Rydberg blockade on a 36-site patch of the square lattice, at detuning Δ = 1

36 atoms sit on a square grid of spacing 1 (dots are empty):
  .  .  .  1  .  .  .  .
  .  .  2  3  4  5  .  .
  .  6  7  8  9 10 11  .
  . 12 13 14 15 16 17 18
 19 20 21 22 23 24 25  .
  . 26 27 28 29 30 31  .
  .  . 32 33 34 35  .  .
  .  .  .  . 36  .  .  .
A radius of 1.2 blockades 56 pairs. No such pair may be doubly excited. In units of half the Rabi frequency, H = −Σ σˣᵢ − Δk on the allowed configurations, where k counts excited atoms and Δ = 1. Bound the lowest energy E₀.

Bounds, including those on Hψ/ψ, ⟨k⟩ and the cliques' levels, are rounded outwards (lower ones down, upper ones up). Widths come from the printed bounds.

Keeping the blockade only inside the cliques {1,3}, {2,7}, {4,5}, {6,12}, {8,9}, {10,11}, {13,14}, {15,16}, {17,18}, {19,20}, {21,22}, {23,24}, {25,31}, {26,27}, {28,29}, {30,35}, {32,33}, {34,36} enlarges the space, which can only lower the energy. Each clique is then a superatom whose drive grows as √size, with lowest level −(1 + √(1 + 4×2))/2 = −2, so E₀ ≥ −18×2 = −36. Keeping it inside the larger parts {1…18} and {19…36}, with 4183 and 4183 states, certified diagonalization gives E₀ ≥ −15.703 − 15.703 = −31.406.

Off-diagonal elements are ≤ 0, so E₀ ≥ min Hψ/ψ for any ψ > 0 (Barta). The N(k) configurations with k excitations leave at most F(k) atoms free to be excited. Take ψ = 1ᵏ. Then Hψ/ψ (last column) is lowest for an excited set that leaves the most free:
k | N | F | −k − k − F ≥
0 | 1 | 36 | −36
1 | 36 | 34 | −36
2 | 574 | 32 | −36
3 | 5376 | 30 | −36
4 | 33,102 | 28 | −36
5 | 142,236 | 26 | −36
6 | 442,296 | 24 | −36
7 | 1,019,636 | 22 | −36
8 | 1,772,255 | 20 | −36
9 | 2,350,000 | 18 | −36
10 | 2,394,592 | 16 | −36
11 | 1,879,468 | 14 | −36
12 | 1,132,120 | 12 | −36
13 | 517,580 | 10 | −36
14 | 175,884 | 8 | −36
15 | 42,892 | 6 | −36
16 | 7071 | 4 | −36
17 | 704 | 2 | −36
18 | 32 | 0 | −36
So this ψ gives E₀ ≥ −36.00. From above, ψ = 1.3ᵏ weights the rows by N×1.69ᵏ, mostly k = 7 (1.3%), k = 8 (3.9%), k = 9 (8.8%), k = 10 (15.1%), k = 11 (20.1%), k = 12 (20.4%), k = 13 (15.8%), k = 14 (9.1%), k = 15 (3.7%) and k = 16 (1.0%). The unrounded weights give ⟨k⟩ ≥ 11.485, so E₀ ≤ −(1 + 2/1.3)⟨k⟩ ≤ −29.15.

Now let ψ be any function of k. Barta gives E₀ ≥ −36 if every ratio r(k) = ψ(k+1)/ψ(k) has F(k)r(k) ≤ 36 − k − k/r(k−1). Rounding each down:
  r(0) = 36/36 → 1
  r(1) = (36 − 1 − 1/1)/34 → 1
  r(2) = (36 − 2 − 2/1)/32 → 1
  r(3) = (36 − 3 − 3/1)/30 → 1
  then 1, 1, 1, 1, 1, 1, 1, 1, 1, 1, 1, 1, 1, 1
and finally 36 − 18 − 18/1 ≈ 0 ≥ 0. This is a tridiagonal eigenproblem with squared off-diagonals (k+1)F(k) = 36, 68, 96, 120, 140, 156, 168, 176, 180, 180, 176, 168, 156, 140, 120, 96, 68, 36. Rayleigh's upper bound replaces F(k) by its mean (k+1)N(k+1)/N(k), giving 36, 63.8, 84.3, 98.5, 107, 112, 113, 111, 107, 102, 95.0, 86.7, 77.3, 66.6, 54.9, 42.2, 28.8, 14.7.

Barta's and Rayleigh's bounds, each optimized separately, with parameters counted after symmetry and widths relative to the 11.19 that driving provably gains below −18:
  ψ(k), from the two tridiagonal eigenvalues (18 parameters): [−36.00, −29.19], 61%
The larger parts do better from below, and narrow that to [−31.406, −29.19], 20%.

Elsewhere ψ(k) gives [−8.10, −7.47] at Δ = −4, [−25.46, −20.07] at Δ = 0, [−49.18, −42.80] at Δ = 2 and [−361.80, −360.73] at Δ = 20. For large Δ the ends approach −18Δ − 36/Δ and −18Δ − 14.7/Δ.